Adsorbed layer on the centred rectangular lattice, with V₁, V₂, V₃, W₁ and W₂

The infinite centred rectangular lattice consists of the integer points (x, y) with x + y even, with metric R² = x² + 2y². Each site has an occupation n = 0 or 1, and H = Σ V nᵢnⱼ + Σ W nᵢnⱼnₖ, counting each pair once, with couplings labelled by symmetry class. The particles model adatoms on the long-bridge sites of a bcc(110) face, ignoring any lower symmetry of the substrate. W₁ acts on every image of the triangle (0,0), (2,0), (1,1) (2 per site). W₂ acts on every image of the triangle (0,0), (1,1), (0,2) (2 per site).

class | R² | example | pairs per site
1 | 3 | (0,0) to (1,1) | 2
2 | 4 | (0,0) to (2,0) | 1
3 | 8 | (0,0) to (0,2) | 1

Bound the least energy per site E₀ at each coverage θ from 0 to 1, for (V₁, V₂, V₃, W₁, W₂) = (8, 2, 1, 3, −1), (20, 14, 1, −3, 1), (20, 6, 7, 10, −1), (5, 3, −1, 1, 1), (20, 2, 5, −4, 6), (12, 9, 9, −1, 4), (10, 4, 3, −3, −1), (8, 5, 4, 3, 1), (5, −1, 4, 3, 1) and (5, 3, 2, −1, 1).

With spatial averages θ = ⟨n⟩, P = ⟨nᵢnⱼ⟩ and T = ⟨nᵢnⱼnₖ⟩, the energy per site is E = 2V₁P₁ + V₂P₂ + V₃P₃ + 2W₁T₁ + 2W₂T₂. An inequality that holds in every state of a small cluster can be averaged over all the cluster's symmetry images. That makes it a linear constraint on these moments in any configuration, periodic or not. Below, a, b, c, … are the values on a cluster's sites, in order, and brackets give the classes of their pairs. Coexisting domains of two structures attain the chord between their points (θ, E). Kanamori's method proves a chord to be E₀ by writing E minus the chord as a sum of nonnegative terms.

For (8, 2, 1, 3, −1), E = 16P₁ + 2P₂ + P₃ + 6T₁ − 2T₂. A search of periodic cells suggests these structures, with moments (θ, P₁, P₂, P₃, T₁, T₂):
I: the empty lattice; (0, 0, 0, 0, 0, 0); E = 0
II: particles only at (0,0), with periods (2,2), (2,−2) (4-site cell); (1/4, 0, 0, 0, 0, 0); E = 0
III: particles only where x ≡ 0 mod 3 (3-site cell); (1/3, 0, 0, 1/3, 0, 0); E = 1/3
IV: particles only where x ≡ 0 mod 2 (2-site cell); (1/2, 0, 1/2, 1/2, 0, 0); E = 3/2
V: vacancies only where x ≡ 0 mod 3 (3-site cell); (2/3, 1/3, 1/3, 2/3, 0, 1/3); E = 6
VI: the full lattice; (1, 1, 1, 1, 1, 1); E = 23

On the triangle a (0,0), b (1,1), c (0,2) [ab, bc in class 1; abc in T₂], ⟨ab(1−c) + bc(1−a)⟩ = 2P₁ − 2T₂, so L₁ = P₁ − T₂ ≥ 0.
Chord I–II is exact, as E = 2L₁ + 14P₁ + 2P₂ + P₃ + 6T₁ ≥ 0.
On the rhombus a (1,−1), b (0,0), c (2,0), d (1,1) [ab, ac, bd, cd in class 1; bc in 2; ad in 3], the integer N = a+b+c+d has ⟨N⟩ = 4θ and ⟨N²⟩ = 4θ + 8P₁ + 2P₂ + 2P₃, so (N−1)(N−2) ≥ 0 gives L₂ = 1 − 4θ + 4P₁ + P₂ + P₃ ≥ 0.
Chord II–III is exact, as E − (4θ − 1) = 2L₁ + L₂ + 10P₁ + P₂ + 6T₁ ≥ 0.
On (0,0), (2,0), (1,1) [ac, bc in 1; ab in 2], (a+b+c−1)(a+b+c−2) ≥ 0 gives L₃ = 1 − 3θ + 2P₁ + P₂ ≥ 0.
Chord III–IV is exact, as E − (7θ − 2) = 2L₁ + L₂ + L₃ + 8P₁ + 6T₁ ≥ 0.
On (0,0), (1,1) [in class 1], L₄ = ⟨(1−a)(1−b)⟩ = 1 − 2θ + P₁ ≥ 0.
On (0,0), (1,1), (0,2) [ab, bc in 1; ac in 3; abc in T₂], L₅ = ⟨(1−a)(1−b)(1−c)⟩ = 1 − 3θ + 2P₁ + P₃ − T₂ ≥ 0.
Chord IV–V is exact, as E − (27θ − 12) = L₁ + 2L₃ + 9L₄ + L₅ + 6T₁ ≥ 0.
On (0,0), (2,0) [in class 2], L₆ = ⟨(1−a)(1−b)⟩ = 1 − 2θ + P₂ ≥ 0.
On (0,0), (2,0), (1,1) [ac, bc in class 1; abc in T₁], L₇ = ⟨c(1−a)(1−b)⟩ = θ − 2P₁ + T₁ ≥ 0.
Chord V–VI is exact, as E − (51θ − 28) = L₁ + 25L₄ + L₅ + 2L₆ + 6L₇ ≥ 0.

So at chemical potential μ the ground state has θ = 1/4 for 0 < μ < 4, θ = 1/3 for 4 < μ < 7, θ = 1/2 for 7 < μ < 27 and θ = 2/3 for 27 < μ < 51. A linear program at fixed θ also bounds E₀, starting from the range that the one-site moment leaves each term alone (Fréchet's inequalities). The table gives its bound at the θ of II, III, IV and V as larger clusters are admitted, and the worst gap there, relative to the 15/4 by which IV beats a random arrangement with the same θ, which has E = 21/4.

θ | 1/4 | 1/3 | 1/2 | 2/3 | gap
each term alone (Fréchet) | −1/2 | −2/3 | −1 | 5 | 67%
plus L on ≤ 3 sites | 0 | 0 | 3/2 | 6 | 8.9%
plus L on ≤ 4 sites | 0 | 1/3 | 3/2 | 6 | 0

For (20, 14, 1, −3, 1), E = 40P₁ + 14P₂ + P₃ − 6T₁ + 2T₂. The candidates are:
I: θ = 0, E = 0
II: θ = 1/4, E = 0
III: θ = 1/3, E = 1/3
IV: θ = 1/2, E = 15/2
V: θ = 2/3, E = 58/3
VII: vacancies only at (0,0), with periods (2,2), (2,−2) (4-site cell); (3/4, 1/2, 1/2, 1/2, 1/4, 1/4); E = 53/2
VI: θ = 1, E = 51

On (0,0), (2,0), (1,1) [ab in class 2; abc in T₁], L₈ = ⟨ab(1−c)⟩ = P₂ − T₁ ≥ 0.
Chord I–II is exact, as E = 6L₈ + 40P₁ + 8P₂ + P₃ + 2T₂ ≥ 0.
Chord II–III is exact, as E − (4θ − 1) = L₂ + 6L₈ + 36P₁ + 7P₂ + 2T₂ ≥ 0.
On (0,0), (2,0), (1,1) [ac, bc in 1; ab in 2; abc in T₁], L₉ = ⟨(1−a)(1−b)(1−c)⟩ = 1 − 3θ + 2P₁ + P₂ − T₁ ≥ 0.
Chord III–IV is exact, as E − (43θ − 14) = L₂ + 7L₃ + 6L₉ + 10P₁ + 2T₂ ≥ 0.
On the sites of L₅, ⟨a(1−b)(1−c) + c(1−a)(1−b)⟩ = 2θ − 2P₁ − 2P₃ + 2T₂, so L₁₀ = θ − P₁ − P₃ + T₂ ≥ 0.
On the sites of L₂, N = a+b+c+d has ⟨N⟩ = 4θ and ⟨N²⟩ = 4θ + 8P₁ + 2P₂ + 2P₃, so (N−2)(N−3) ≥ 0 gives L₁₁ = 3 − 8θ + 4P₁ + P₂ + P₃ ≥ 0.
Chord IV–V is exact, as E − (71θ − 28) = 4L₁ + 7L₉ + 6L₁₀ + 7L₁₁ + T₁ ≥ 0.
Chord V–VII is exact, as E − (86θ − 38) = 18L₄ + 5L₆ + 6L₉ + 2L₁₀ + 3L₁₁ ≥ 0.
On (0,0), (0,2) [in class 3], L₁₂ = ⟨(1−a)(1−b)⟩ = 1 − 2θ + P₃ ≥ 0.
Chord VII–VI is exact, as E − (98θ − 47) = 30L₄ + 8L₆ + 6L₉ + 2L₁₀ + 3L₁₂ ≥ 0.
So θ = 1/4 for 0 < μ < 4, θ = 1/3 for 4 < μ < 43, θ = 1/2 for 43 < μ < 71, θ = 2/3 for 71 < μ < 86 and θ = 3/4 for 86 < μ < 98. At θ = 1/2 the linear program's bound, with Fréchet's inequalities always kept, drops from 15/2 to 9/2 without L₉. No other single L matters there.

For (20, 6, 7, 10, −1), E = 40P₁ + 6P₂ + 7P₃ + 20T₁ − 2T₂. The candidates are:
I: θ = 0, E = 0
II: θ = 1/4, E = 0
VIII: particles only where y ≡ 0 mod 3 (3-site cell); (1/3, 0, 1/3, 0, 0, 0); E = 2
IV: θ = 1/2, E = 13/2
V: θ = 2/3, E = 58/3
VII: θ = 3/4, E = 31
VI: θ = 1, E = 71

Chord I–II is exact, as E = 2L₁ + 38P₁ + 6P₂ + 7P₃ + 20T₁ ≥ 0.
Chord II–VIII is exact, as E − (24θ − 6) = 2L₁ + 6L₂ + 14P₁ + P₃ + 20T₁ ≥ 0.
Chord VIII–IV is exact, as E − (27θ − 7) = L₁ + 6L₂ + L₅ + 13P₁ + 20T₁ ≥ 0.
Chord IV–V is exact, as E − (77θ − 32) = L₁ + 13L₄ + L₅ + 6L₁₁ + 20T₁ ≥ 0.
Chord V–VII is exact, as E − (140θ − 74) = 56L₄ + 2L₅ + L₆ + 20L₇ + 5L₁₁ ≥ 0.
Chord VII–VI is exact, as E − (160θ − 89) = 76L₄ + 2L₅ + 6L₆ + 20L₇ + 5L₁₂ ≥ 0.
So θ = 1/4 for 0 < μ < 24, θ = 1/3 for 24 < μ < 27, θ = 1/2 for 27 < μ < 77, θ = 2/3 for 77 < μ < 140 and θ = 3/4 for 140 < μ < 160. At θ = 2/3 the linear program's bound drops from 58/3 to 19 without L₅ and 53/3 without L₁₁. No other single L matters there.

For (5, 3, −1, 1, 1), E = 10P₁ + 3P₂ − P₃ + 2T₁ + 2T₂. The candidates are:
I: θ = 0, E = 0
III: θ = 1/3, E = −1/3
IV: θ = 1/2, E = 1
V: θ = 2/3, E = 13/3
VII: θ = 3/4, E = 7
VI: θ = 1, E = 16

Chord I–III is exact, as E + θ = L₁₀ + 11P₁ + 3P₂ + 2T₁ + T₂ ≥ 0.
Chord III–IV is exact, as E − (8θ − 3) = 3L₃ + L₁₀ + 5P₁ + 2T₁ + T₂ ≥ 0.
Chord IV–V is exact, as E − (20θ − 9) = 2L₃ + 4L₄ + 2L₁₀ + L₁₁ + 2T₁ ≥ 0.
Chord V–VII is exact, as E − (32θ − 17) = 12L₄ + 2L₆ + 2L₇ + 2L₁₀ + L₁₁ ≥ 0.
Chord VII–VI is exact, as E − (36θ − 20) = 16L₄ + 3L₆ + 2L₇ + 2L₁₀ + L₁₂ ≥ 0.
So θ = 1/3 for −1 < μ < 8, θ = 1/2 for 8 < μ < 20, θ = 2/3 for 20 < μ < 32 and θ = 3/4 for 32 < μ < 36.

For (20, 2, 5, −4, 6), E = 40P₁ + 2P₂ + 5P₃ − 8T₁ + 12T₂. The candidates are:
I: θ = 0, E = 0
II: θ = 1/4, E = 0
VIII: θ = 1/3, E = 2/3
IV: θ = 1/2, E = 7/2
IX: vacancies only where y ≡ 0 mod 3 (3-site cell); (2/3, 1/3, 2/3, 1/3, 1/3, 0); E = 41/3
VI: θ = 1, E = 51

On the sites of L₇, ⟨ac(1−b) + bc(1−a)⟩ = 2P₁ − 2T₁, so L₁₃ = P₁ − T₁ ≥ 0.
Chord I–II is exact, as E = 2L₈ + 6L₁₃ + 34P₁ + 5P₃ + 12T₂ ≥ 0.
Chord II–VIII is exact, as E − (8θ − 2) = 2L₂ + 8L₁₃ + 24P₁ + 3P₃ + 12T₂ ≥ 0.
Chord VIII–IV is exact, as E − (17θ − 5) = 2L₂ + 3L₅ + 8L₁₃ + 18P₁ + 15T₂ ≥ 0.
Chord IV–IX is exact, as E − (61θ − 27) = 18L₄ + 3L₅ + 2L₁₁ + 8L₁₃ + 15T₂ ≥ 0.
Chord IX–VI is exact, as E − (112θ − 61) = 42L₄ + 2L₉ + 12L₁₀ + 17L₁₂ + 6L₁₃ ≥ 0.
So θ = 1/4 for 0 < μ < 8, θ = 1/3 for 8 < μ < 17, θ = 1/2 for 17 < μ < 61 and θ = 2/3 for 61 < μ < 112.

For (12, 9, 9, −1, 4), E = 24P₁ + 9P₂ + 9P₃ − 2T₁ + 8T₂. The candidates are:
I: θ = 0, E = 0
II: θ = 1/4, E = 0
X: particles only where x − y ≡ 0 mod 4 (2-site cell); (1/2, 1/4, 0, 0, 0, 0); E = 6
IX: θ = 2/3, E = 49/3
VII: θ = 3/4, E = 45/2
VI: θ = 1, E = 48

Chord I–II is exact, as E = 2L₈ + 24P₁ + 7P₂ + 9P₃ + 8T₂ ≥ 0.
Chord II–X is exact, as E − (24θ − 6) = 6L₂ + 2L₈ + P₂ + 3P₃ + 8T₂ ≥ 0.
On the sites of L₁, L₁₄ = ⟨b(1−a)(1−c)⟩ = θ − 2P₁ + T₂ ≥ 0.
Chord X–IX is exact, as E − (62θ − 25) = 2L₉ + 7L₁₁ + 2L₁₂ + 4L₁₄ + 4T₂ ≥ 0.
Chord IX–VII is exact, as E − (74θ − 33) = 2L₉ + 8L₁₀ + 7L₁₁ + 10L₁₂ ≥ 0.
Chord VII–VI is exact, as E − (102θ − 54) = 28L₄ + 7L₆ + 2L₉ + 8L₁₀ + 17L₁₂ ≥ 0.
So θ = 1/4 for 0 < μ < 24, θ = 1/2 for 24 < μ < 62, θ = 2/3 for 62 < μ < 74 and θ = 3/4 for 74 < μ < 102.

For (10, 4, 3, −3, −1), E = 20P₁ + 4P₂ + 3P₃ − 6T₁ − 2T₂. The candidates are:
I: θ = 0, E = 0
II: θ = 1/4, E = 0
III: θ = 1/3, E = 1
IV: θ = 1/2, E = 7/2
IX: θ = 2/3, E = 25/3
VI: θ = 1, E = 19

Chord I–II is exact, as E = 2L₁ + 4L₈ + 2L₁₃ + 16P₁ + 3P₃ ≥ 0.
Chord II–III is exact, as E − (12θ − 3) = 2L₁ + 3L₂ + L₈ + 5L₁₃ + P₁ ≥ 0.
On the rhombus a (1,−1), b (0,0), c (2,0), d (1,1) [ab, ac, bd, cd in 1; bc in 2; ad in 3; abc, bcd in T₁; abd, acd in T₂], ⟨abc(1−d) + bcd(1−a) + 2(1−a)(1−b)(1−c)(1−d)⟩ = 2 − 8θ + 8P₁ + 2P₂ + 2P₃ − 2T₁ − 4T₂, so L₁₅ = 1 − 4θ + 4P₁ + P₂ + P₃ − T₁ − 2T₂ ≥ 0.
Chord III–IV is exact, as E − (15θ − 4) = (4/3)L₁ + (8/3)L₂ + L₉ + (14/3)L₁₃ + (1/3)L₁₅ ≥ 0.
Chord IV–IX is exact, as E − (29θ − 11) = 3L₄ + 2L₅ + 3L₉ + L₁₁ + 3L₁₃ ≥ 0.
Chord IX–VI is exact, as E − (32θ − 13) = 6L₄ + 2L₅ + 4L₉ + L₁₂ + 2L₁₃ ≥ 0.
So θ = 1/4 for 0 < μ < 12, θ = 1/3 for 12 < μ < 15, θ = 1/2 for 15 < μ < 29 and θ = 2/3 for 29 < μ < 32.

For (8, 5, 4, 3, 1), E = 16P₁ + 5P₂ + 4P₃ + 6T₁ + 2T₂. The candidates are:
I: θ = 0, E = 0
II: θ = 1/4, E = 0
X: θ = 1/2, E = 4
V: θ = 2/3, E = 31/3
VII: θ = 3/4, E = 29/2
VI: θ = 1, E = 33

Chord I–II is exact, as E = 16P₁ + 5P₂ + 4P₃ + 6T₁ + 2T₂ ≥ 0.
Chord II–X is exact, as E − (16θ − 4) = 4L₂ + P₂ + 6T₁ + 2T₂ ≥ 0.
On the rhombus a (1,−1), b (0,0), c (2,0), d (1,1) [ab, ac, bd, cd in 1; ad in 3; abc, bcd in T₁; abd, acd in T₂], ⟨2abcd + a(1−b)(1−c)(1−d) + d(1−a)(1−b)(1−c)⟩ = 2θ − 4P₁ − 2P₃ + 2T₁ + 4T₂, so L₁₆ = θ − 2P₁ − P₃ + T₁ + 2T₂ ≥ 0.
Chord X–V is exact, as E − (38θ − 15) = L₇ + 5L₁₁ + L₁₆ + 4T₁ ≥ 0.
Chord V–VII is exact, as E − (50θ − 23) = 8L₄ + 5L₇ + 5L₁₁ + L₁₆ ≥ 0.
Chord VII–VI is exact, as E − (74θ − 41) = 30L₄ + 5L₆ + 6L₇ + 2L₁₀ + 6L₁₂ ≥ 0.
So θ = 1/4 for 0 < μ < 16, θ = 1/2 for 16 < μ < 38, θ = 2/3 for 38 < μ < 50 and θ = 3/4 for 50 < μ < 74.

For (5, −1, 4, 3, 1), E = 10P₁ − P₂ + 4P₃ + 6T₁ + 2T₂. The candidates are:
I: θ = 0, E = 0
VIII: θ = 1/3, E = −1/3
IV: θ = 1/2, E = 3/2
IX: θ = 2/3, E = 6
VII: θ = 3/4, E = 17/2
VI: θ = 1, E = 21

On the sites of L₉, ⟨a(1−b)(1−c) + b(1−a)(1−c)⟩ = 2θ − 2P₁ − 2P₂ + 2T₁, so L₁₇ = θ − P₁ − P₂ + T₁ ≥ 0.
Chord I–VIII is exact, as E + θ = L₁₇ + 11P₁ + 4P₃ + 5T₁ + 2T₂ ≥ 0.
Chord VIII–IV is exact, as E − (11θ − 4) = 4L₅ + L₁₇ + 3P₁ + 5T₁ + 6T₂ ≥ 0.
Chord IV–IX is exact, as E − (27θ − 12) = 3L₄ + 9L₅ + 5L₁₆ + L₁₇ + T₂ ≥ 0.
Chord IX–VII is exact, as E − (30θ − 14) = 5L₄ + 8L₅ + L₁₂ + 5L₁₆ + L₁₇ ≥ 0.
Chord VII–VI is exact, as E − (50θ − 29) = 23L₄ + 5L₇ + 2L₁₀ + 6L₁₂ + L₁₇ ≥ 0.
So θ = 1/3 for −1 < μ < 11, θ = 1/2 for 11 < μ < 27, θ = 2/3 for 27 < μ < 30 and θ = 3/4 for 30 < μ < 50. At θ = 1/2 the linear program's bound drops from 3/2 to 4/3 without L₅. No other single L matters there.

For (5, 3, 2, −1, 1), E = 10P₁ + 3P₂ + 2P₃ − 2T₁ + 2T₂. The candidates are:
I: θ = 0, E = 0
II: θ = 1/4, E = 0
III: θ = 1/3, E = 2/3
IV: θ = 1/2, E = 5/2
IX: θ = 2/3, E = 16/3
VII: θ = 3/4, E = 15/2
VI: θ = 1, E = 15

Chord I–II is exact, as E = 2L₈ + 10P₁ + P₂ + 2P₃ + 2T₂ ≥ 0.
Chord II–III is exact, as E − (8θ − 2) = 2L₂ + L₈ + L₁₃ + P₁ + 2T₂ ≥ 0.
Chord III–IV is exact, as E − (11θ − 3) = L₂ + L₉ + L₁₅ + 4T₂ ≥ 0.
Chord IV–IX is exact, as E − (17θ − 6) = L₅ + 2L₉ + L₁₁ + 3T₂ ≥ 0.
Chord IX–VII is exact, as E − (26θ − 12) = 4L₄ + 2L₉ + 2L₁₀ + L₁₁ + 3L₁₂ ≥ 0.
Chord VII–VI is exact, as E − (30θ − 15) = 8L₄ + L₆ + 2L₉ + 2L₁₀ + 4L₁₂ ≥ 0.
So θ = 1/4 for 0 < μ < 8, θ = 1/3 for 8 < μ < 11, θ = 1/2 for 11 < μ < 17, θ = 2/3 for 17 < μ < 26 and θ = 3/4 for 26 < μ < 30. At θ = 2/3 the linear program's bound drops from 16/3 to 95/18 without L₉. No other single L matters there.

The searches whose results were kept took 0.7 s.